The one-dimensional soft-Coulomb model of [He–H–H–H]²⁺

Three electrons on a continuous line repel by w(r) = 1/√(r² + 0.25), in atomic units. Fixed nuclei of charges 2, 1, 1 and 1 at x = −3.75, −1.75, 0.75 and 3.75 attract each with v(x) = −2/√((x + 3.75)² + 0.25) − 1/√((x + 1.75)² + 0.25) − 1/√((x − 0.75)² + 0.25) − 1/√((x − 3.75)² + 0.25). E is the lowest quartet, and E′ the second quartet. Nuclear repulsion is not included.

Bounds, including those on v, orbital energies and Onsager's cost, are rounded outwards (lower ones down, upper ones up). Gaps come from the printed numbers.

Cutting the line at ±10 with Neumann conditions can only lower E, and v ≥ −0.606 outside. With one, two or three electrons out there, their repulsion dropped and the rest bounded as below, the energy is at least −5.882 − 0.606 = −6.488, −3.602 − 2 × 0.606 = −4.814 or −3 × 0.606 = −1.818. So a lower bound for |x| < 10 holds on the whole line, up to −6.488.

At the nuclei, v(−3.75) = −4 − 1/√4.25 − 1/√20.5 − 1/√56.5 = −4.839, v(−1.75) = −2/√4.25 − 2 − 1/√6.5 − 1/√30.5 = −3.543, v(0.75) = −2/√20.5 − 1/√6.5 − 2 − 1/√9.25 = −3.163 and v(3.75) = −2/√56.5 − 1/√30.5 − 1/√9.25 − 2 = −2.776. Inside the cuts, orbitals 1 to 5 have energies of at least −3.602, −2.735, −2.358, −1.983, −1.707. Dropping w gives E ≥ −3.602 − 2.735 − 2.358 = −8.695.

Onsager: w is positive definite, so the three electrons with countercharges 0.8, 0.6, 0.5 and 0.4 at −3.75, −1.75, 0.75 and 3.75 have energy ≥ 0, self-terms included. In place of their repulsion, v becomes −1.2/√((x + 3.75)² + 0.25) − 0.4/√((x + 1.75)² + 0.25) − 0.5/√((x − 0.75)² + 0.25) − 0.6/√((x − 3.75)² + 0.25), at a cost of ½(3 + 0.8² + 0.6² + 0.5² + 0.4²)w(0) + 0.48w(2) + 0.3w(2.5) + 0.2w(3) + 0.4w(4.5) + 0.24w(5.5) + 0.32w(7.5) ≤ 5.001. The new levels inside the cuts give E ≥ −1.895 − 1.265 − 1.089 − 5.001 = −9.250, worse than dropping w.

A preliminary trial state gives E ≤ −7.55. Bazley's inequality w ≥ P[P(w + c)⁻¹P]⁻¹P − c holds for any projection P and shift c > 0. If P keeps the orbital products with energy under the cutoff −7.55 + 3c, all others stay at or above −7.55, and a finite matrix gives the bound. Projected singly, the pairs in the orbitals (1,2,3), even or odd under exchange, would trade means for harmonic means:
pair | number | ⟨w⟩ | 1/⟨1/(w + 0.05)⟩ − 0.05
(1,2) odd | 1 | 0.664 − 0.130 ≈ 0.534 | 0.449
(1,3) odd | 1 | 0.354 − 0.036 ≈ 0.318 | 0.257
(2,3) odd | 1 | 0.574 − 0.163 ≈ 0.411 | 0.341
First order is about −8.695 + 0.534 + 0.318 + 0.411 ≈ −7.432. The cutoff −7.4 keeps six quartets and gives −7.596. The best trial state's main configurations in the first eight orbitals have these uncertified weights.
orbitals | energy | in that matrix's lowest state | in the best trial state
(1,2,3) | −3.602 − 2.735 − 2.358 = −8.695 | 0.6848 | 0.6001
(1,2,4) | −3.602 − 2.735 − 1.983 = −8.320 | 0.3115 | 0.3797
(1,3,4) | −3.602 − 2.358 − 1.983 = −7.943 | 0.0030 | 0.0078
(2,3,5) | −2.735 − 2.358 − 1.707 = −6.800 | left out | 0.0027
(2,3,4) | −2.735 − 2.358 − 1.983 = −7.076 | left out | 0.0018
(1,4,5) | −3.602 − 1.983 − 1.707 = −7.292 | left out | 0.0016
(2,4,5) | −2.735 − 1.983 − 1.707 = −6.425 | left out | 0.0013
all others | – | 0.0007 | 0.0050

Rayleigh–Ritz with walls at ±10 gives upper bounds, and gaps are relative to w's effect, 1.14.
c | cutoff | Neumann states | lower | upper | gap | time
0.05 | −7.4 | 6 | −7.596 | −7.531 | 5.7% | 40 ms
0.3 | −6.65 | 18 | −7.570 | −7.544 | 2.3% | 50 ms
0.7 | −5.45 | 56 | −7.5584 | −7.5508 | 0.67% | 60 ms
1.5 | −3.05 | 261 | −7.5546 | −7.5528 | 0.16% | 90 ms
3 | 1.45 | 1125 | −7.55357 | −7.55325 | 0.028% | 0.79 s
At the fixed cutoff −3.05, c = 0.075 gives −7.5575, c = 0.75 gives −7.5554, c = 1.5 gives −7.5546 and c = 1.65 gives only the omitted states' −3.05 − 3 × 1.65 = −8. Altogether −7.55357 ≤ E ≤ −7.55325.

The same method encloses the other state.
state | bound without w (inside the cuts) | main orbitals and weight | lower | upper | minus E
second quartet | −8.320 | (1,2,4), 51% | −7.37432 | −7.37397 | [0.17893, 0.17960]

Moving the four nuclei gives:
spacings | nuclear repulsion | that plus E | E′ − E
1, 1.5, 2 | 4.4154 | [−4.6193, −4.6166] | [0.5281, 0.5345]
1.5, 2, 2.5 | 3.2609 | [−4.9091, −4.9075] | [0.3084, 0.3123]
2, 2.5, 3 | 2.580046 | [−4.97353, −4.97320] | [0.17893, 0.17960]
2.5, 3, 3.5 | 2.1335 | [−4.98285, −4.98240] | [0.10788, 0.10874]
3.5, 4, 4.5 | 1.5847 | [−4.97601, −4.97586] | [0.05011, 0.05038]
So along this path the total has a local minimum between (2, 2.5, 3) and (3.5, 4, 4.5).